Delsarte–Yudin and Cohn–Woo three-point bounds for 8 particles on the sphere S² with the Riesz repulsion 1/r^(3/2)

N = 8 classical particles lie on the unit sphere in ℝ³, and r is the chord between two. The energy E sums 1/r^(3/2) over all 28 pairs, and E₀ is its minimum.

Bounds are rounded outwards (lower ones down, upper ones up). The percentages that pairs and triples leave or close come from the printed bounds.

With t = x·y = 1 − r²/2, a pair has f(t) = 1/(2 − 2t)^(3/4). The zonal polynomials of S² are P₁ = t, P₂ = (3t² − 1)/2, P₃ = (5t³ − 3t)/2, P₄ = (35t⁴ − 30t² + 3)/8, … By the addition theorem, each structure factor S_k = 1 + (1/4) Σ_pairs P_k(t) is a sum of squares. For h = Σ c_k P_k,
E = 32 c₀ − 4 h(1) + Σ_pairs (f − h) + 4 Σ_(k≥1) c_k S_k,
so E₀ ≥ 32 c₀ − 4 h(1) if h ≤ f and c₁, c₂, … ≥ 0.

Where should h touch f? The uniform moments are ⟨t^j⟩ = 0, 1/3, 0, 1/5, … If S₁ to S_m vanished, a particle's 7 partners would have Σ t^j = 8⟨t^j⟩ − 1 = −1, 5/3, −1, 3/5, … up to j = m. Rule m, the Gauss or Radau quadrature for these sums, puts w partners at each root t of a polynomial. As f's derivatives are nonnegative, its Hermite interpolant there is an h ≤ f. Each has c_k ≥ 0, and proves E₀ ≥ 4 Σ w f. The last column is the rule's own 1 + Σ w P_(m+1)(t), which no real configuration can make negative. All entries are calculated from the unrounded t and w.
m | polynomial | t (w) | f(t) | lower bound | S_(m+1)
1 | 7t + 1 | −1/7 (7) | 0.5379 | 15.06 | −2.3
2 | (t + 1)(9t − 1) | −1 (1.6), 1/9 (5.4) | 0.3536, 0.6495 | 16.292 | −1.5
3 | 6t² + 3t − 1 | −0.729 (2.72), 0.229 (4.28) | 0.3944, 0.7225 | 16.6640 | 0.78
At m = 4, the rule has a root outside (−1, 1). Rule 3 has S₅ = 3.5, S₆ = 0.32, S₇ = −0.38, S₈ = 1.2, S₉ = 1.1. Imposing S_k ≥ 0 up to k = 16 gives 16.6783.

For an explicit h of degree 3, round the nodes to −0.7, −0.7, 0.2, 0.2 (doubled where h is tangent). Calculated unrounded and shown to 5 decimals, f's divided differences are
order 0: 0.39938, 0.39938, 0.70293, 0.70293
order 1: 0.1762, 0.33727, 0.65899
order 2: 0.17897, 0.35747
order 3: 0.19834
h = 0.39938 + 0.1762(t + 0.7) + 0.17897(t + 0.7)² + 0.19834(t + 0.7)²(t − 0.2)
= 0.59098 + 0.4684t + 0.41697t² + 0.19834t³
= 0.72997 + 0.58741 P₁ + 0.27798 P₂ + 0.07934 P₃.
Here f − h = (t + 0.7)²(t − 0.2)² f⁽⁴⁾(ξ)/24 ≥ 0, h(1) = 1.6747 and E₀ ≥ 16.660.

Could real particles follow rule 3? Call its shells A, B. The polynomials ℓ_a = Σ ℓ_ak P_k that are 1 on shell a and 0 on the others are 0.2389 − 1.0445 P₁, 0.7611 + 1.0445 P₁. Sums of their products would be uniform averages, so a pair in shell c, at t, would carry 8 Σ ℓ_ak ℓ_bk P_k(t)/n_k − ℓ_a(1)δ_bc − ℓ_b(1)δ_ac triangles with the other sides a and b, where n_k = 1, 3 counts harmonics. The table uses the unrounded t and ℓ.
ab on c | Gram determinant | count
AA on A | −1.367 | −0.052
AB on A | 0.129 | 1.769
BB on A | 0.288 | 2.514
AA on B | 0.129 | 1.122
AB on B | 0.288 | 1.595
BB on B | 0.867 | 1.689
The count is negative for AA on A. About one particle, each of its B partners would see others at azimuthal cosines −0.824 (×1.595), 0.186 (×1.689), so (from the unrounded values) their structure factors on S¹ would start 0, 0, 0.47, 1.05, 3.94, −1.15, first negative at k = 6.

For three distinct particles x, y, z let u = x·y, v = x·z, p = y·z − uv and q = (1 − u²)(1 − v²). The zonal polynomials of the azimuths about x become Q₀ = 1, Q₁ = p, Q₂ = 2p² − q, Q₃ = 4p³ − 3pq, Q₄ = 8p⁴ − 8p²q + q², Q₅ = 16p⁵ − 20p³q + 5pq², … Averaged over triples, M_k[i, j] = 6⟨u^i v^j Q_k⟩ + ⟨u^(i+j) (1 − u²)^k⟩ is positive semidefinite, by the same addition theorem, and the Gram determinant requires q ≥ p². A semidefinite program adds this up to total degree D, and interval arithmetic verifies its bound.
D | moments | nearest shells t (w) with w > 0.06, uncertified | lower bound | seconds
6 | 22 | −0.78 (1.9), −0.58 (0.8), −0.07 (0.4), 0.25 (3.9) | 16.6842 | 0.1
8 | 40 | −0.75 (2.4), −0.4 (0.3), −0.03 (0.3), 0.24 (3.5), 0.34 (0.4) | 16.7057 | 0.3
10 | 66 | −0.78 (2.1), −0.48 (0.6), −0.07 (0.7), 0.25 (3.5), 0.43 (0.2) | 16.72098 | 0.7
12 | 101 | −0.8 (2), −0.38 (1), 0.17 (2), 0.31 (2) | 16.7244616 | 4.6

The best of 1000 numerical descents has, numerically, the point group D4d and the same distances around every particle. Its pairs lie at t = −0.798 (×8), −0.376 (×4), 0.175 (×8), 0.312 (×8), where f = 0.3829, 0.4679, 0.6868, 0.7869 (at the unrounded t). Its verified energy gives 16.7244616 ≤ E₀ ≤ 16.7244618. Pairs alone leave 0.28% of the upper bound. Triples close 12.8% of that at D = 6, 59.4% at D = 8, 92.5% at D = 10 and over 99.9% at D = 12, leaving under 10⁻⁵%.

At D = 10 the gain over pairs (uncertified) falls to 86% without q ≥ p², 91% without M₀, 37% without M₁, 36% without M₂ and 68% without M₄. It stays above 95% without any one of M₃ and M₅. At D = 12, no pair's slack can exceed the gap, so interval bounds on it show that a ground state has every r in [1.171, 1.176], [1.281, 1.288], [1.657, 1.662] or [1.895, 1.898].